Testing a local energy checked on a grid for a sextic potential in three dimensions

(a) A particle in three dimensions has H = −∇² + V with V = r⁶/2 + r⁴/2 + r²/4 (ħ²/2m = 1). E₀ is its lowest energy. The ground state has no node, so work among radial states. Here ∇²ψ = ψ″ + 2ψ′/r, with weight r². Let C be the least value of Hξ/ξ at r = 1/2, 1 and 2, where ξ > 0 has −ξ′/ξ = r³/2 + 3r/2. Prove or refute the claim E₀ ≥ C.
(b) As in (a), with V = r⁶/2 + r⁴/2 + r².

Bounds are rounded outwards (lower ones down, upper ones up), and in the proof C is rounded towards E₀. Gaps and percentages come from the rounded numbers as printed.

(a) The local energy is r⁶/2 + r⁴/2 + r²/4 + (5r²/2 + 9/2) − (r⁶/4 + 3r⁴/2 + 9r²/4) = r⁶/4 − r⁴ + r²/2 + 9/2, with the values
  r = 1/2: 1/256 − 1/16 + 1/8 + 9/2 = 1169/256
  r = 1: 1/4 − 1 + 1/2 + 9/2 = 17/4
  r = 2: 16 − 16 + 2 + 9/2 = 13/2
so C = 17/4 = 4.25. But at r = 3/2 it is 729/256 − 81/16 + 9/8 + 9/2 = 873/256, which is lower, so Barta's inequality with ξ does not give C.

For real W(r), integrating ‖ψ′ + Wψ‖² by parts gives H = A†A + U, with A = d/dr + W and U = V + div W − W², where div W = W′ + 2W/r (it is enough to treat ψ that vanish near r = 0). As A†A ≥ 0, E₀ ≥ inf U, and a number lies under U if the difference can be written with no negative term. With W = kr³ + br² + ar, U = (1/2 − k²)r⁶ − 2bkr⁵ + (−2ak − b² + 1/2)r⁴ − 2abr³ + (−a² + 5k + 1/4)r² + 4br + 3a, and inf U is largest near a = 1.56, b = −0.327 and k = 0.652. For W = 13r³/20 − 7r²/20 + 63r/40,
  div W = 13r²/4 − 7r/5 + 189/40 and W² = 169r⁶/400 − 91r⁵/200 + 217r⁴/100 − 441r³/400 + 3969r²/1600
  U = 31r⁶/400 + 91r⁵/200 − 167r⁴/100 + 441r³/400 + 1631r²/1600 − 7r/5 + 189/40
  U − 8613/2000 = (r − 3/4)²[(r − 1)²(31r²/400 + 581r/800 + 491/27000) + (1/2)(r − 6/5)² + 113r/21600 + 157/27000] + 83r⁴/864000 + 161r³/192000 ≥ 0
so E₀ ≥ 8613/2000 > 4.306. That exceeds C, so the claim is true here.

Upper bound. The mean energy of any trial state is at least E₀. The state ψ = e^(−ar²/2) has ⟨rⁿ⁺²⟩/⟨rⁿ⟩ = (n + 3)/(2a), and kinetic energy 3a/2. So ⟨H⟩ = 3a/2 + 105/(16a³) + 15/(8a²) + 3/(8a), which has a minimum near a = 2.10, and a = 2 gives E₀ ≤ 3 + 105/128 + 15/32 + 3/16 = 573/128 < 4.477.

A more flexible state does better. Take ψ = (1 + r²)φ with φ = e^(−3r²/2), so that ψ′/φ = −3r³ − r. Averaging over the normalized φ², ⟨rⁿ⁺²⟩/⟨rⁿ⟩ = (n + 3)/6, so ⟨r²⟩ = 1/2, ⟨r⁴⟩ = 5/12, ⟨r⁶⟩ = 35/72, ⟨r⁸⟩ = 35/48 and ⟨r¹⁰⟩ = 385/288. Then
  norm = ⟨r⁴ + 2r² + 1⟩ = 5/12 + 1 + 1 = 29/12
  kinetic = ⟨9r⁶ + 6r⁴ + r²⟩ = 35/8 + 5/2 + 1/2 = 59/8
  potential = ⟨r¹⁰/2 + 3r⁸/2 + 7r⁶/4 + r⁴ + r²/4⟩ = 385/576 + 35/32 + 245/288 + 5/12 + 1/8 = 1817/576
and E₀ ≤ (59/8 + 1817/576)/(29/12) = 6065/1392 < 4.358.

So 4.306 ≤ E₀ ≤ 4.358, a gap of 1.2% of the zero-point energy. Numerically (uncertified) E₀ ≈ 4.3395. On the same scale the lower bound misses it by 0.77%, and the upper bounds 4.477 and 4.358 by 3.2% and 0.43%. C = 4.25 lies below the numerical E₀ by 2.1% of that scale.

(b) The local energy is r⁶/2 + r⁴/2 + r² + (5r²/2 + 9/2) − (r⁶/4 + 3r⁴/2 + 9r²/4) = r⁶/4 − r⁴ + 5r²/4 + 9/2, with the values
  r = 1/2: 1/256 − 1/16 + 5/16 + 9/2 = 1217/256
  r = 1: 1/4 − 1 + 5/4 + 9/2 = 5
  r = 2: 16 − 16 + 5 + 9/2 = 19/2
so C = 1217/256 < 4.754. But as r → 0 it tends to 9/2, which is lower, so Barta's inequality with ξ does not give C.

With W = br³ + ar, U = (1/2 − b²)r⁶ + (1/2 − 2ab)r⁴ + (−a² + 5b + 1)r² + 3a, and inf U is largest near a = 1.60 and b = 0.407. For W = 2r³/5 + 8r/5,
  div W = 2r² + 24/5 and W² = 4r⁶/25 + 32r⁴/25 + 64r²/25
  U = 17r⁶/50 − 39r⁴/50 + 11r²/25 + 24/5
  U − 239/50 = 17r⁶/50 − 39r⁴/50 + 11r²/25 + 1/50 = (r² − 7/6)²(17r²/50 + 1/75) + r²/120 + 1/540 ≥ 0
so E₀ ≥ 239/50 = 4.78. That exceeds C, so the claim is true here.

Upper bound. The state ψ = e^(−ar²/2) has ⟨rⁿ⁺²⟩/⟨rⁿ⟩ = (n + 3)/(2a), and kinetic energy 3a/2. So ⟨H⟩ = 3a/2 + 105/(16a³) + 15/(8a²) + 3/(2a), which has a minimum near a = 2.20, and a = 7/3 gives E₀ ≤ 7/2 + 405/784 + 135/392 + 9/14 = 3923/784 < 5.004.

A more flexible state does better. Take ψ = (1 + 4r²/5)φ with φ = e^(−3r²/2), so that ψ′/φ = −12r³/5 − 7r/5. Averaging over the normalized φ², ⟨rⁿ⁺²⟩/⟨rⁿ⟩ = (n + 3)/6, so ⟨r²⟩ = 1/2, ⟨r⁴⟩ = 5/12, ⟨r⁶⟩ = 35/72, ⟨r⁸⟩ = 35/48 and ⟨r¹⁰⟩ = 385/288. Then
  norm = ⟨16r⁴/25 + 8r²/5 + 1⟩ = 4/15 + 4/5 + 1 = 31/15
  kinetic = ⟨144r⁶/25 + 168r⁴/25 + 49r²/25⟩ = 14/5 + 14/5 + 49/50 = 329/50
  potential = ⟨8r¹⁰/25 + 28r⁸/25 + 97r⁶/50 + 21r⁴/10 + r²⟩ = 77/180 + 49/60 + 679/720 + 7/8 + 1/2 = 57/16
and E₀ ≤ (329/50 + 57/16)/(31/15) = 12171/2480 < 4.908.

So 4.780 ≤ E₀ ≤ 4.908, a gap of 2.6% of the zero-point energy. Numerically (uncertified) E₀ ≈ 4.8916. On the same scale the lower bound misses it by 2.3%, and the upper bounds 5.004 and 4.908 by 2.3% and 0.34%. C ≈ 4.7539 lies below the numerical E₀ by 2.8% of that scale.